Replacing the long-range repulsion in a C₁₂H₈ hydrocarbon with two squares and one hexagon by a short-range lower bound

The molecule is C₁₂H₈, with the SMILES C=C1C=C2C3=C(C=C3)C2=CC1=C. Its 12 carbons, numbered in that order, have one π orbital each, and the 14 bonds are 1–2–…–8, 9–10–11–12, 2–11, 4–9, 5–8 and 6–9. The Hamiltonian is H = −Σ tᵢⱼhᵢⱼ + U Σ nᵢ↑nᵢ↓ + Σ Vᵢⱼ(nᵢ − 1)(nⱼ − 1), where hᵢⱼ = Σσ (c†ᵢσ cⱼσ + h.c.) hops along a bond. The hopping tᵢⱼ is 2.6 eV on 1–2, 3–4, 9–10 and 11–12, 2.2 eV on 2–3, 2–11, 4–5, 4–9, 6–9 and 10–11, and 2.4 eV on the other bonds, with U = 11.13 eV. The geometry is idealized as flat, with bonds of 1.4 Å, regular rings and radial bonds from the rings. The last sum has each pair of atoms once. At r Å apart, Vᵢⱼ is the Mataga–Nishimoto form U/(1 + Ur/14.4) rounded to 0.01 eV, which at the shortest distances gives 5.35 eV at 1.40 Å, 4.40 eV at 1.98 Å and 3.87 eV at 2.425 Å.

E₀ is the lowest energy of this finite Pariser–Parr–Pople model with 12 π electrons. How much of the repulsion can a short-range model keep, while staying below it as an operator?

Bounds are rounded outwards (lower ones down, upper ones up), and the uniform repulsion W is rounded down. Errors come from the printed numbers.

Up to one-body terms the repulsion is ½Σᵢⱼ Vᵢⱼnᵢnⱼ, with Vᵢᵢ = U. Its rows for inequivalent atoms are:
atom 1: 11.13, 5.35, 3.87, 2.88, 2.26, 2.13, 1.79, 1.85, 2.62, 2.88, 3.87, 3.52
atom 2: 5.35, 11.13, 5.35, 3.87, 2.81, 2.68, 2.15, 2.21, 3.52, 3.87, 5.35, 3.87
atom 3: 3.87, 5.35, 11.13, 5.35, 3.60, 3.10, 2.47, 2.68, 3.87, 3.52, 3.87, 2.88
atom 4: 2.88, 3.87, 5.35, 11.13, 5.35, 4.40, 3.25, 3.52, 5.35, 3.87, 3.52, 2.62
atom 5: 2.26, 2.81, 3.60, 5.35, 11.13, 5.35, 4.40, 5.35, 4.40, 3.10, 2.68, 2.13
atom 7: 1.79, 2.15, 2.47, 3.25, 4.40, 5.35, 11.13, 5.35, 3.52, 2.68, 2.21, 1.85

Put xᵢ = nᵢ − 1, so that Σxᵢ = 0; all eigenvalues below are on such neutral vectors. If V − W is positive semidefinite on them, dropping ½x·(V − W)x can only lower the energy. This is Onsager's argument, and it leaves the repulsion W and a one-body potential. The simpler model's ground state, tried in the full H, also gives an upper bound. A uniform on-site W can be as large as V's least eigenvalue, 4.406 eV, whose charge pattern is (0.07, −0.27, 0.26, −0.44, 0.36, −0.36, 0.19, −0.19, 0.44, −0.26, 0.27, −0.07). With W = 4.4 eV, the dropped term's mean in H's numerical ground state is spread over V's eigenvectors as follows.

eigenvalue v | ⟨x²⟩ along it | ½(v − 4.4)⟨x²⟩
4.406 | 0.5226 | 0.002
4.669 | 0.4699 | 0.063
5.089 | 0.4584 | 0.158
5.196 | 0.4228 | 0.168
5.747 | 0.3751 | 0.253
6.400 | 0.2606 | 0.261
6.740 | 0.3467 | 0.406
7.403 | 0.1803 | 0.271
10.030 | 0.1465 | 0.412
10.266 | 0.0993 | 0.291
17.310 | 0.0551 | 0.356

A small semidefinite program then chooses, for each of three ranges, a W that is positive semidefinite on neutral vectors and makes that mean nearly least, and V − W ⪰ 0 is checked exactly after rounding. The table has one entry of each symmetry class where some W isn't 0.

atom or pair | V | W on-site | W up to one bond | W up to two bonds
1 | 11.13 | 6.62 | 6.76 | 7.32
2 | 11.13 | 3.56 | 6.12 | 7.01
3 | 11.13 | 5.53 | 6.02 | 7.24
4 | 11.13 | 3.94 | 6.23 | 6.05
5 | 11.13 | 4.28 | 5.27 | 7.80
7 | 11.13 | 4.89 | 7.49 | 8.60
1–2 | 5.35 | 0 | 0.91 | 1.61
2–3 | 5.35 | 0 | 0.73 | 1.64
2–11 | 5.35 | 0 | 0.87 | 1.40
3–4 | 5.35 | 0 | 0.92 | 1.10
4–5 | 5.35 | 0 | 0.75 | 1.33
4–9 | 5.35 | 0 | 0.98 | 0.54
5–6 | 5.35 | 0 | −0.18 | 2.15
5–8 | 5.35 | 0 | 0.85 | 2.51
7–8 | 5.35 | 0 | 1.96 | 2.98
1–3 | 3.87 | 0 | 0 | 0.78
1–11 | 3.87 | 0 | 0 | 0.31
2–4 | 3.87 | 0 | 0 | 0.18
2–10 | 3.87 | 0 | 0 | 0.33
3–5 | 3.60 | 0 | 0 | 0.33
3–9 | 3.87 | 0 | 0 | −0.12
4–6 | 4.40 | 0 | 0 | 0.52
4–8 | 3.52 | 0 | 0 | 0.16
5–7 | 4.40 | 0 | 0 | 1.65

Each interacting model's energy is certified by Barta's inequality in Lieb's cone of spin-reflection-positive states, in about 7.2 s. The best determinant found, which breaks spin symmetry with |n↑ − n↓| up to 0.69, gives −20.558 eV, which is 2.133 eV above the last row's upper bound. Errors are measured from that bound, as shares of this correlation energy.

W | largest eigenvalue of V − W | dropped term's mean in H's state | Σ⟨nᵢ↑nᵢ↓⟩ in the simpler model | E₀ ≥ | E₀ ≤ | lower bound's error
none (Hartree) | 17.31 | 9.982 | degenerate | −36.353 | – | 641%
uniform on-site | 12.91 | 2.641 | 1.99 | −25.707 | −22.218 | 141%
on-site | 12.57 | 2.122 | 1.91 | −25.109 | −22.317 | 113%
up to one bond | 9.31 | 0.855 | 1.77 | −23.616 | −22.606 | 43%
up to two bonds | 5.05 | 0.416 | 1.72 | −23.125 | −22.672 | 20%
all of V | 0.00 | 0.000 | 1.67 | −22.692 | −22.691 | –

Cutting V off in the fluctuations x, while keeping the one-body potential, isn't safe. Taking U alone or U and the bonds' Vᵢⱼ as W leaves least eigenvalues of −6.72 and −8.49 eV in V − W, and gives energies of about −15.968 and −24.694 eV, the first of which is above E₀.